Eight quantum particles joined as the complete multipartite graph K(2, 6): bounds from springs

Eight distinguishable particles of mass 1, except that number 8 has mass 10, move in the two-dimensional continuum at zero total momentum. They are bonded along 13, 14, 15, 16, 17, 18, 23, 24, 25, 26, 27, 28, and H = Σpᵢ²/2mᵢ + Σ_bonds v(r), with ħ = 1. Bound the ground-state energy E for v = ln r and v = r⁶.

Bounds are rounded outwards (lower ones down, upper ones up), and the constants in their formulas in the safe direction. Percentages come from the printed numbers.

If the kinetic energy is at least Σap², with each p conjugate to its bond, then E is at least the sum of the lowest levels e(a) of ap² + v. The naive split divides each particle's 1/2m equally among its bonds. Any springs kr²/2 on the bonds give a split that wastes nothing: if their ground state has ⟨r²⟩ = D on a bond, then a = kD²/2 and p = Σₗ⟨rₗ·r⟩pₗ/⟨r²⟩ (optimized Hall–Post). In the tables D, a and e are rounded down in turn, and sums count each bond of a row. For k = 1 the normal modes' z = ω² solve (z − 2)⁴(z − 6)(5z² − 41z + 17) = 0, and are 0.438, 2, 2, 2, 2, 6, 7.76, so Σω = ΣD ≈ 11.55.
bonds | naive a | D | a
13, 14, 15, 16, 17, 23, 24, 25, 26, 27 | 1/12 + 1/4 = 1/3 | 1.02631 | 0.52665
18, 28 | 1/12 + 1/40 = 13/120 | 0.64554 | 0.20836

For v = ln r, scaling gives e(a) ≥ 0.526508 + (ln a)/2. The best springs obey k ∝ 1/D, solved by iteration (0.08 s) and rounded.
bond | naive e | e at k = 1 | tuned k | D | a | e
13 (×10) | −0.0228 | 0.2058 | 0.52 | 1.3969 | 0.5073 | 0.1871
18 (×2) | −0.5848 | −0.2578 | 1 | 0.7253 | 0.2630 | −0.1413
Summing over bonds gives E ≥ −1.3976 (naive), 1.5424 (k = 1) and 1.5884 (tuned k). Parabolas α + 1.9 kr²/2 that touch v lie above it, so envelope theory gives Σα + Σω ≤ −6.5814 + 8.7151 × √1.9, and E ≤ 5.4316. A Gaussian with variances sD has ⟨H⟩ ≤ 2.1788/s + 6 ln s + 2.0462, so E ≤ 1.9683 at s = 0.363. Write it as exp(−ρ²/4s). Any function of this hyperradius ρ sees at most −0.62252∇² + 12 ln ρ − 13.349 in 14 dimensions, the operator that reproduces those terms, so E ≤ 1.8984.
Thus 1.5884 ≤ E ≤ 1.8984. Relative to ⟨T⟩ = 6, the three splits fall short by 55%, 5.9% and 5.2%, and the envelope misses by 59%. Tuning the springs closes 13% of the gap left at k = 1.

For v = r⁶, scaling gives e(a) ≥ 2.60938 a^(3/4). The best springs obey k ∝ D², solved by iteration (0.1 s) and rounded.
bond | naive e | e at k = 1 | tuned k | D | a | e
13 (×10) | 1.144 | 1.6131 | 1 | 1.03718 | 0.53787 | 1.6388
18 (×2) | 0.492 | 0.8047 | 0.56 | 0.77926 | 0.17002 | 0.6908
Summing over bonds gives E ≥ 12.424 (naive), 17.7404 (k = 1) and 17.7696 (tuned k). Parabolas α + 2.54 kr²/2 that touch v lie below it, so envelope theory gives Σα + Σω ≥ −5.971 + 11.244 × √2.54, and E ≥ 11.948. A Gaussian with variances sD has ⟨H⟩ ≤ 2.8112/s + 581.00 s³, so E ≤ 18.704 at s = 0.2. Functions of its hyperradius see at most −0.80320∇² + 0.14410 ρ⁶ in 14 dimensions, so E ≤ 18.426.
Thus 17.7696 ≤ E ≤ 18.426. Relative to the best upper bound, the three splits fall short by 33%, 3.7% and 3.6%, and the envelope misses by 35%. Tuning the springs closes 4% of the gap left at k = 1.